Casimir bounds for Cu₁₂ as a 12-site fragment of the honeycomb lattice

All 12 sites are Cu²⁺ (s = 1/2). H = Σ J Sᵢ·Sⱼ over 11 bonds (model values, cm⁻¹):
J = 100 on 1–3, 2–4, 3–4, 4–7, 5–6, 5–8, 6–9, 7–8, 9–10, 9–11, 10–12
Bound E₀, the lowest of its 4096 energies, by splitting H into solvable pieces.

Bounds are rounded outwards (lower ones down, upper ones up). Gaps, the slack and its shares come from the printed numbers.

If H is a sum of pieces, E₀ is at least the sum of their lowest eigenvalues. S(A) sums the spins on the sites A, so S(A)² = Σ s(s+1) + 2Σ Sᵢ·Sⱼ. Two such spins of sizes a and b, coupled to c (written a ⊗ b → c), have S(A)·S(B) = [c(c+1) − a(a+1) − b(b+1)]/2. Images are under (1 12)(2 11)(3 10)(4 9)(5 8)(6 7).

Minimizing each bond, E₀ ≥ −11×100×(1/2)×(1/2 + 1) = −825. That would need S₄·S(2,3,7) = −3×0.75 = −2.25, below its minimum −1.25.

A star is a site with some of its neighbours. A linear program shares the couplings among stars:
  100 S₃·S(1,4) ≥ −100×(1/2)×(1 + 1) = −100; likewise S₁₀·S(9,12)
  100 S₄·S(2,7) ≥ −100×(1/2)×(1 + 1) = −100; likewise S₉·S(6,11)
  50 S₅·S(6,8) ≥ −50×(1/2)×(1 + 1) = −50; likewise S₈·S(5,7)
  50 S₅·S₆ ≥ −50×(1/2)×(1/2 + 1) = −37.5; likewise S₇·S₈
Pairs in several pieces get their full J: 2×50 = 100 on 5–6, 5–8 (and pairs equivalent by symmetry). So E₀ ≥ −2×100 − 2×100 − 2×50 − 2×37.5 = −575.

Any state's mean energy bounds E₀ from above. A collinear state with 2, 3, 5, 7, 9, 12 down satisfies every bond and gives −11×25 = −275. In a coupled state Sᵢ acts as gᵢS(A) (projection theorem), with g = 1 at first. Joining A to B adds the energy K times the product S(A)·S(B), where K = Σ J gᵢgⱼ over the bonds between them:
  Align S(2,7) to 1: g = 1/2.
  Align S(6,11) to 1: g = 1/2.
  S₁₀ with S₁₂, 1/2 ⊗ 1/2 → 0: product (0 − 0.75 − 0.75)/2 = −0.75, K = 100, energy −75.
  S(6,11) with S₉, 1 ⊗ 1/2 → 1/2: product (0.75 − 2 − 0.75)/2 = −1, K = 2×100×(1/2) = 100, energy −100; g scales by (2 − 1)/0.75 = 4/3 and −1/3.
  S₁ with S₃, 1/2 ⊗ 1/2 → 0: product (0 − 0.75 − 0.75)/2 = −0.75, K = 100, energy −75.
  S(2,7) with S₄, 1 ⊗ 1/2 → 1/2: product (0.75 − 2 − 0.75)/2 = −1, K = 2×100×(1/2) = 100, energy −100; g scales by (2 − 1)/0.75 = 4/3 and −1/3.
  S(2,4,7) with S₅, 1/2 ⊗ 1/2 → 1: product (2 − 0.75 − 0.75)/2 = 0.25, K = 0, energy 0; g scales by 1/2 and 1/2.
  S(2,4,5,7) with S(6,9,11), 1 ⊗ 1/2 → 1/2: product (0.75 − 2 − 0.75)/2 = −1, K = 100×(1/2)×(2/3) = 100/3, energy −100/3; g scales by (2 − 1)/0.75 = 4/3 and −1/3.
  S(2,4,5,6,7,9,11) with S₈, 1/2 ⊗ 1/2 → 0: product (0 − 0.75 − 0.75)/2 = −0.75, K = 100×(2/3) + 100×(4/9) = 1000/9, energy −250/3.
So E₀ ≤ −2×75 − 2×100 − 100/3 − 250/3 = −1400/3, with S = 0.

method | certified E₀ | relative gap to −509.06
11 bonds | ≥ −825.00 | 62%
+ 14 stars | ≥ −575.00 | 13%
+ mixtures of S(A)², S(B)², S(A)·S(B) on pairs, ≤ 6 connected sites, stars or bicliques (<0.1 s) | ≥ −575.00 | 13%
SDP, ⟨O†O⟩ ≥ 0 for O linear in the spins (36 moments, <0.1 s) | ≥ −825.01 | 62%
SDP, O quadratic (801 moments, 0.6 s) | ≥ −509.22 | 0.031%
collinear | ≤ −275.00 | 46%
coupled | ≤ −466.66 | 8.3%
diagonalization (blocks ≤ 297, <0.1 s) | −509.07 to −509.06 | 0

Uncertified ⟨Sᵢ·Sⱼ⟩, averaged over images, in the ground state (coupled state in brackets): −0.688 (−0.750) on 1–3, −0.614 (−0.500) on 2–4, −0.232 (0.000) on 3–4, −0.265 (−0.500) on 4–7, −0.593 (−0.333) on 5–6, −0.306 (−0.500) on 5–8. The last split's slack, −509.06 + 575 = 65.94, divides among its pieces by how far their means in that state (from unrounded correlations) exceed their minima:
piece | mean | minimum | share with images
100 S₄·S(2,7) | −87.9 | −100 | 37%
100 S₃·S(1,4) | −92.0 | −100 | 24%
50 S₅·S₆ | −29.7 | −37.5 | 24%
50 S₅·S(6,8) | −44.9 | −50 | 15%

Diagonalization finds S = 0 for the ground state. It puts other total spins, led by 1, above −471.62, so at least 37.44 cm⁻¹ higher.